Quantum Max Cut on a polyhedron of 12 triangles and 3 quadrilaterals, with weights

On 11 qubits, hᵢⱼ = (1 − SWAPᵢⱼ)/2 projects on a singlet. Bound the top eigenvalue λ of Σ w hᵢⱼ over the 24 edges:
w = 3 on 1–2, 1–9
w = 2 on 2–4, 3–4, 3–8, 4–5, 5–10, 6–10, 8–9, 8–11, 10–11
w = 1 on 1–10, 2–3, 2–5, 2–9, 2–10, 3–9, 4–7, 5–6, 6–7, 6–11, 7–8, 9–10, 9–11

Bounds are rounded outwards (lower ones down, upper ones up). Percentages come from the printed bounds, and the share of λ that the matching achieves is rounded down.

Any state's score bounds λ from below. A maximum cut, {1,4,6,8,10} | {2,3,5,7,9,11}, misses 1–10, 2–3, 2–5, 2–9, 3–9, 6–10, 9–11, and scores 29/2 as a product state. Singlets on the matching 1–9, 2–3, 4–5, 6–10, 8–11 leave 1/4 on the other edges, and score 10 + 27/4 = 16.75.

From above, a star of d edges has Σh ≤ (d+1)/2, so the positive parts of 2⟨h⟩ − 1 form a fractional matching. Its dual, yᵢ + yⱼ ≥ w with y = 5/2 on {1}, 3/2 on {4,8,10}, 1 on {6} and 1/2 on {2,3,5,9,11} (0 elsewhere), gives λ ≤ (37 + 10.5)/2 = 23.75.

Squares of Hermitian operators are nonnegative, and expand by h² = h and {hᵢⱼ, hᵢₖ} = (hᵢⱼ + hᵢₖ − hⱼₖ)/2. Images are under (2 9)(4 8)(5 11).
  (8 − 5(h₁,₂ + h₁,₉) − 2h₁,₁₀)² = 64 − 37.5(h₁,₂ + h₁,₉) − 18h₁,₁₀ − 12.5h₂,₉ − 5(h₂,₁₀ + h₉,₁₀), weight 16
  (7 − 3(h₂,₃ + h₃,₄ + h₃,₈ + h₃,₉))² = 49 − 19.5(h₂,₃ + h₃,₄ + h₃,₈ + h₃,₉) − 4.5(h₂,₄ + h₂,₈ + h₂,₉ + h₄,₈ + h₄,₉ + h₈,₉), weight 2
  (9 − 4(h₂,₄ + h₃,₄) − 5h₄,₅ − 2h₄,₇)² = 81 − 34(h₂,₄ + h₃,₄) − 40h₄,₅ − 19h₄,₇ − 8h₂,₃ − 10(h₂,₅ + h₃,₅) − 4(h₂,₇ + h₃,₇) − 5h₅,₇, weight 11, 2 images
  (4 − 2(h₂,₅ + h₄,₅ + h₅,₁₀) − h₅,₆)² = 16 − 7(h₂,₅ + h₄,₅ + h₅,₁₀) − 4h₅,₆ − 2(h₂,₄ + h₂,₁₀ + h₄,₁₀) − (h₂,₆ + h₄,₆ + h₆,₁₀), weight 19, 2 images
  (6 − 2(h₅,₆ + h₆,₁₁) − 3(h₆,₇ + h₆,₁₀))² = 36 − 12(h₅,₆ + h₆,₁₁) − 16.5(h₆,₇ + h₆,₁₀) − 3(h₅,₇ + h₅,₁₀ + h₇,₁₁ + h₁₀,₁₁) − 2h₅,₁₁ − 4.5h₇,₁₀, weight 7
  (3 − (h₄,₇ + h₇,₈) − 2h₆,₇)² = 9 − 3.5(h₄,₇ + h₇,₈) − 6h₆,₇ − (h₄,₆ + h₆,₈) − 0.5h₄,₈, weight 22
  (6 − (h₂,₁₀ + h₉,₁₀) − 3(h₅,₁₀ + h₆,₁₀ + h₁₀,₁₁))² = 36 − 6(h₂,₁₀ + h₉,₁₀) − 15(h₅,₁₀ + h₆,₁₀ + h₁₀,₁₁) − 1.5(h₂,₅ + h₂,₆ + h₂,₁₁ + h₅,₉ + h₆,₉ + h₉,₁₁) − 0.5h₂,₉ − 4.5(h₅,₆ + h₅,₁₁ + h₆,₁₁), weight 28
  (3 − 2(h₁,₂ + h₁,₉ + h₂,₉))² = 9 − 6(h₁,₂ + h₁,₉ + h₂,₉), weight 43
  (3 − 2(h₂,₃ + h₂,₄ + h₃,₄))² = 9 − 6(h₂,₃ + h₂,₄ + h₃,₄), weight 26, 2 images
The weighted sum is ≥ 0, with constant 16×64 + 2×49 + 2×11×81 + 2×19×16 + 7×36 + 22×9 + 28×36 + 43×9 + 2×26×9 = 5825. Dropping non-edges, each coefficient of −h should reach 286w:
  1–2, 1–9: 16×37.5 + 43×6 = 858
  1–10: 16×18 = 288
  2–3, 3–9: 2×19.5 + 11×8 + 26×6 = 283, short by 3 each
  2–4, 8–9: 2×4.5 + 11×34 + 19×2 + 26×6 = 577
  2–5, 9–11: 11×10 + 19×7 + 28×1.5 = 285, short by 1 each
  2–9: 16×12.5 + 2×4.5 + 28×0.5 + 43×6 = 481
  2–10, 9–10: 16×5 + 19×2 + 28×6 = 286
  3–4, 3–8: 2×19.5 + 11×34 + 26×6 = 569, short by 3 each
  4–5, 8–11: 11×40 + 19×7 = 573
  4–7, 7–8: 11×19 + 22×3.5 = 286
  5–6, 6–11: 19×4 + 7×12 + 28×4.5 = 286
  5–10, 10–11: 19×7 + 7×3 + 28×15 = 574
  6–7: 7×16.5 + 22×6 = 247.5, short by 38.5
  6–10: 2×19×1 + 7×16.5 + 28×15 = 573.5
Since h ≤ 1, λ ≤ (5825 + 52.5)/286 < 20.5507.

Diagonalization certifies 19.0669 ≤ λ ≤ 19.0670. Measured from the lower end, the stars are 25% off and these squares 7.8%. At level k of a hierarchy, a semidefinite program finds the best sum of squares of degree-k polynomials in Paulis or swaps:
  Pauli level 1 (34 moments): λ ≤ 25.4658, 34% off
  swap level 1 (556 moments, 0.3 s): λ ≤ 19.5320, 2.4% off
  Pauli level 2 (556 moments, 0.7 s): λ ≤ 19.2540, 0.98% off

Uncertified ⟨h⟩ at swap level 1 (in brackets, the top eigenstate), for one edge of each symmetry class: 0.73 (0.74) on 1–2, 0.23 (0.15) on 1–10, 0.40 (0.12) on 2–3, 0.43 (0.52) on 2–4, 0.29 (0.12) on 2–5, 0.03 (0.02) on 2–9, 0.36 (0.47) on 2–10, 0.61 (0.67) on 3–4, 0.66 (0.62) on 4–5, 0.50 (0.49) on 4–7, 0.45 (0.52) on 5–6, 0.66 (0.67) on 5–10, 0.81 (0.81) on 6–7, 0.31 (0.14) on 6–10. The relaxation puts 17.750 on the 55 pairs within {1…11}, where a total spin ≥ 1/2 allows (11 − 1)(11 + 3)/8 = 17.5. That constraint alone gives 19.4876, closing 10% of the gap.

Total spin 11/2 scores 0. For each lower total spin S, the top eigenvalue, and its bound from swap level 1 with ⟨hS²⟩ = S(S+1)⟨h⟩ imposed:
  S = 9/2, irrep [10,1], dimension 11 − 1 = 10: 6.170; bound 6.234
  S = 7/2, irrep [9,2], dimension 55 − 11 = 44: 11.352; bound 11.759
  S = 5/2, irrep [8,3], dimension 165 − 55 = 110: 15.574; bound 15.971
  S = 3/2, irrep [7,4], dimension 330 − 165 = 165: 18.219; bound 18.578
  S = 1/2, irrep [6,5], dimension 462 − 330 = 132: 19.067; bound 19.474
Only S = 1/2 has a bound reaching λ.

By the printed squares alone, the matching achieves 16.75/20.5507 ≥ 81.5% of λ.